Certifying the spin gap of a nine-site piece of the triangular lattice in the Hubbard model

The sites, with one orbital each, lie on a triangular grid:

   1   2   3
 4   5       6
   7   8   9

The 13 nearest-neighbour bonds are 1–2–3, 4–5, 7–8–9, 1–4, 1–5, 2–5, 3–6, 4–7, 5–7, 5–8 and 6–9. The Hamiltonian is H = −t Σ hᵢⱼ + Σ εᵢnᵢ + U Σ nᵢ↑nᵢ↓, where hᵢⱼ = Σσ (c†ᵢσ cⱼσ + h.c.) hops along a bond. Here t = −1 and U = 4, so energies are in units of |t|. The site energy εᵢ is −3 on site 4, and 0 elsewhere.

For seven electrons in this finite lattice model, E(S) is the lowest energy with total spin S. Which spin lies lowest, and by how much?

Bounds are rounded outwards (lower ones down, upper ones up). Gaps and percentages come from the rounded numbers.

The one-electron levels are −3.708, −1.928, −1.414, −1.390, −0.491, 0, 1.414, 1.494 and 3.022, so seven free electrons leave an open shell, with one in the orbital at −1.390. Site by site, the frontier orbital is (0.40, 0.01, 0.24, 0.09, −0.66, −0.35, 0.40, 0.01, 0.24) at −1.390.

S | multiplets | free electrons | E(S) ≤ (numerical eigenvector)
1/2 | 6,048 | −15.49 | −11.057
3/2 | 3,780 | −14.57 | −10.337
5/2 | 720 | −12.64 | −9.640
7/2 | 36 | −7.52 | −7.515

The trial states suggest Δ = E(3/2) − E(1/2) ≈ 0.720, but a positive lower bound on Δ needs a lower bound on E(3/2) above −11.057. We minimize ⟨H⟩ over moments for which ⟨A†B⟩ is a positive semidefinite matrix, and verify the dual solution in interval arithmetic. The sector enters as ⟨A†Z⟩ = 0 for Z = Σnᵢ − 7 and the total Sᶻ − S and S⁺, which annihilate a multiplet's top state. Moments are averaged over the symmetry (1↔7, 2↔8, 3↔9). Rung 0 draws A and B from 1, cᵢσ, nᵢ, nᵢ↑nᵢ↓, cᵢ↑cᵢ↓ and the spins Sᵢ, and each later rung adds a family, all together with adjoints, spin-rotated images and i ↔ j.

rung | added | moments | seconds | E(1/2) ≥ | E(3/2) ≥ | Δ ≥ | Δ ≤
0 | – | 282 and 282 | 0.1 | −14.404 | −13.022 | −1.965 | 4.067
1 | nᵢ↓cᵢ↑ on the 9 sites | 402 and 402 | 0.1 | −12.110 | −11.456 | −0.399 | 1.773
2 | Sᶻᵢcⱼ↑ + S⁻ᵢcⱼ↓ on the 13 bonds | 1086 and 1086 | 1.5 | −11.448 | −10.872 | 0.185 | 1.111
3 | Sᶻᵢcₖ↑ + S⁻ᵢcₖ↓ on the 13 pairs i, k two bonds apart | 2338 and 2338 | 11 | −11.333 | −10.771 | 0.286 | 0.996
4 | c†c and cc on all 36 pairs (the D, Q and G conditions) | 4303 and 4303 | 67 | −11.264 | −10.539 | 0.518 | 0.927

Rung 2 is the first to prove Δ > 0, and the last bracket is 57% as wide as the expected gap. For the other spins, rung 1 without the condition on S⁺ gives E(S) ≥ −10.106 for all S ≥ 5/2. So the ground state is a doublet, and these bounds put every other spin at least 0.518 higher. The differences of each rung's two lower bounds, 0.654, 0.576, 0.562 and 0.725 from rung 1 on, are only estimates. At rung 2, a rotation-invariant mixture with only ⟨S²⟩ ≥ 15/4 has 538 moments and gives E(3/2) ≥ −11.480, a loss of 0.608. Keeping Sᶻ = 3/2 but dropping the condition on S⁺ gives −10.873, a loss of 0.001.

Some uncertified moments at rung 4, beside the symmetry-averaged trial states', are:

moment | S = 1/2, optimum | S = 1/2, trial | S = 3/2, optimum | S = 3/2, trial
⟨Sᶻ₁⟩ | 0.076 | 0.086 | 0.167 | 0.113
⟨Sᶻ₂⟩ | 0.005 | −0.006 | 0.192 | 0.262
⟨Sᶻ₃⟩ | 0.008 | −0.009 | 0.128 | 0.064
⟨Sᶻ₄⟩ | −0.010 | −0.027 | 0.113 | 0.170
⟨Sᶻ₅⟩ | 0.268 | 0.320 | 0.264 | 0.304
⟨Sᶻ₆⟩ | 0.065 | 0.064 | 0.150 | 0.147
⟨h₁₂⟩ | −0.739 | −0.767 | −0.621 | −0.650
⟨h₁₄⟩ | −0.976 | −1.002 | −0.843 | −0.891
⟨h₁₅⟩ | −0.396 | −0.365 | −0.423 | −0.442
⟨h₂₃⟩ | −1.042 | −1.087 | −0.800 | −0.753
⟨h₂₅⟩ | −0.564 | −0.519 | −0.559 | −0.482
⟨h₃₆⟩ | −0.976 | −0.983 | −0.906 | −1.012
⟨h₄₅⟩ | −0.489 | −0.503 | −0.478 | −0.451
electrons per orbital at −1.928 | 1.756 | 1.774 | 1.670 | 1.765
electrons per orbital at −1.414 | 1.720 | 1.797 | 1.121 | 1.021
electrons per orbital at −1.390 | 1.085 | 1.068 | 1.059 | 1.071
electrons per orbital at −0.491 | 0.326 | 0.248 | 0.794 | 1.027
electrons per orbital at 0.000 | 0.174 | 0.124 | 0.456 | 0.146

For other values of U the first rungs give these lower bounds on Δ.

U | E(1/2) ≤ | E(3/2) ≤ | difference | rung 1 | rung 2 | rung 3
−8 | −34.430 | −28.473 | 5.957 | 5.114 | 5.330 | 5.438
−2 | −19.255 | −17.614 | 1.641 | 1.388 | 1.474 | 1.512
1 | −14.040 | −13.245 | 0.795 | 0.681 | 0.746 | 0.762
2 | −12.832 | −12.088 | 0.744 | 0.336 | 0.574 | 0.625
8 | −9.398 | −9.031 | 0.367 | −1.333 | −0.359 | −0.246
16 | −8.436 | −8.330 | 0.106 | −1.920 | −0.695 | −0.582